The best order of 7 unequal ions in a quartic well

7 classical particles move on the x axis: 6 of kind A (charge q = 1, trap energy 0.25x⁴) and 1 of kind B (charge q = 9, trap energy 2.25x⁴). A pair at distance r adds qq′/r. Find the order in the ground state, and enclose its energy E₀.

Bounds, including the cost of other orders, are rounded outwards (lower ones down, upper ones up), and the closest rival's energy down and its slack up. Percentages come from the printed bounds.

In a fixed order each pair energy is convex in x′ − x, so it lies above its tangent at trial positions, a constant force qq′/r². The particles then decouple. With G the net force on one from the others, minimizing qx⁴/4 − Gx gives E ≥ E_trial − Σ [qx⁴/4 − Gx + ¾(G⁴/q)^(1/3)] for that whole order. Take AAAAAAB at −2.073, −1.643, −1.242, −0.835, −0.406, 0.065, 1.209. For each later particle, a row gives the distance, the pair energy and the force on that particle.
A₁ | 0.43, 2.3256, 5.408 | 0.831, 1.2034, 1.448 | 1.238, 0.8078, 0.652 | 1.667, 0.5999, 0.36 | 2.138, 0.4677, 0.219 | 3.282, 2.7422, 0.836
A₂ | 0.401, 2.4938, 6.219 | 0.808, 1.2376, 1.532 | 1.237, 0.8084, 0.654 | 1.708, 0.5855, 0.343 | 2.852, 3.1557, 1.106
A₃ | 0.407, 2.457, 6.037 | 0.836, 1.1962, 1.431 | 1.307, 0.7651, 0.585 | 2.451, 3.672, 1.498
A₄ | 0.429, 2.331, 5.434 | 0.9, 1.1111, 1.235 | 2.044, 4.4031, 2.154
A₅ | 0.471, 2.1231, 4.508 | 1.615, 5.5728, 3.451
A₆ | 1.144, 7.8671, 6.877
particle | G | qx³ | slack
A₁ | −8.923 | −8.908 | 8.3×10⁻⁶
A₂ | −4.446 | −4.435 | 7.2×10⁻⁶
A₃ | −1.884 | −1.916 | 0.00011
A₄ | −0.602 | −0.582 | 9.3×10⁻⁵
A₅ | −0.08 | −0.067 | 0.00017
A₆ | 0.013 | 0.0003 | 0.0015
B₇ | 15.922 | 15.905 | 3.9×10⁻⁶
The rows' pair energies sum to 8.1466 + 8.281 + 8.0903 + 7.8452 + 7.6959 + 7.8671, and the trap adds 11.9689. The minimum for AAAAAAB is therefore in [59.8931, 59.8950].

trial for AAAAAAB | lower | upper | gap/E₀
equal spacing 0.5 from −2.2, matched to the equilibrium | −52 | 71 | 205%
equilibrium rounded to 0.1 | 56.8 | 60.1 | 5.5%
equilibrium rounded to 0.01 | 59.64 | 59.90 | 0.43%
equilibrium rounded to 0.001 | 59.8931 | 59.8950 | 0.0032%

The closest rival, AAAAABA, taken at −2.04, −1.6, −1.18, −0.75, −0.28, 0.91, 2, has the unbalanced forces −0.047, 0.129, −0.138, −0.11, 0.132, −0.213, 0.137, so it can't go below its energy less its slack, 60.560 − 0.081 = 60.479. Certifying all 4 orders (up to reflection) at their equilibria, in interval arithmetic, took under 0.01 s.
rank | order | spacings | E, at least
1 | AAAAAAB | 0.43, 0.40, 0.41, 0.43, 0.47, 1.14 | 59.8948
2 | AAAAABA | 0.44, 0.42, 0.43, 0.47, 1.19, 1.10 | 60.559
3 | AAAABAA | 0.45, 0.43, 0.47, 1.19, 1.06, 0.47 | 61.89
4 | AAABAAA | 0.46, 0.45, 1.13, 1.13, 0.45, 0.46 | 62.65
The first equilibrium's energy is at most 59.8949. So 59.8948 ≤ E₀ ≤ 59.8949, and the ground state is AAAAAAB. Any inequivalent order costs at least 0.66 more, about 1.1% of E₀.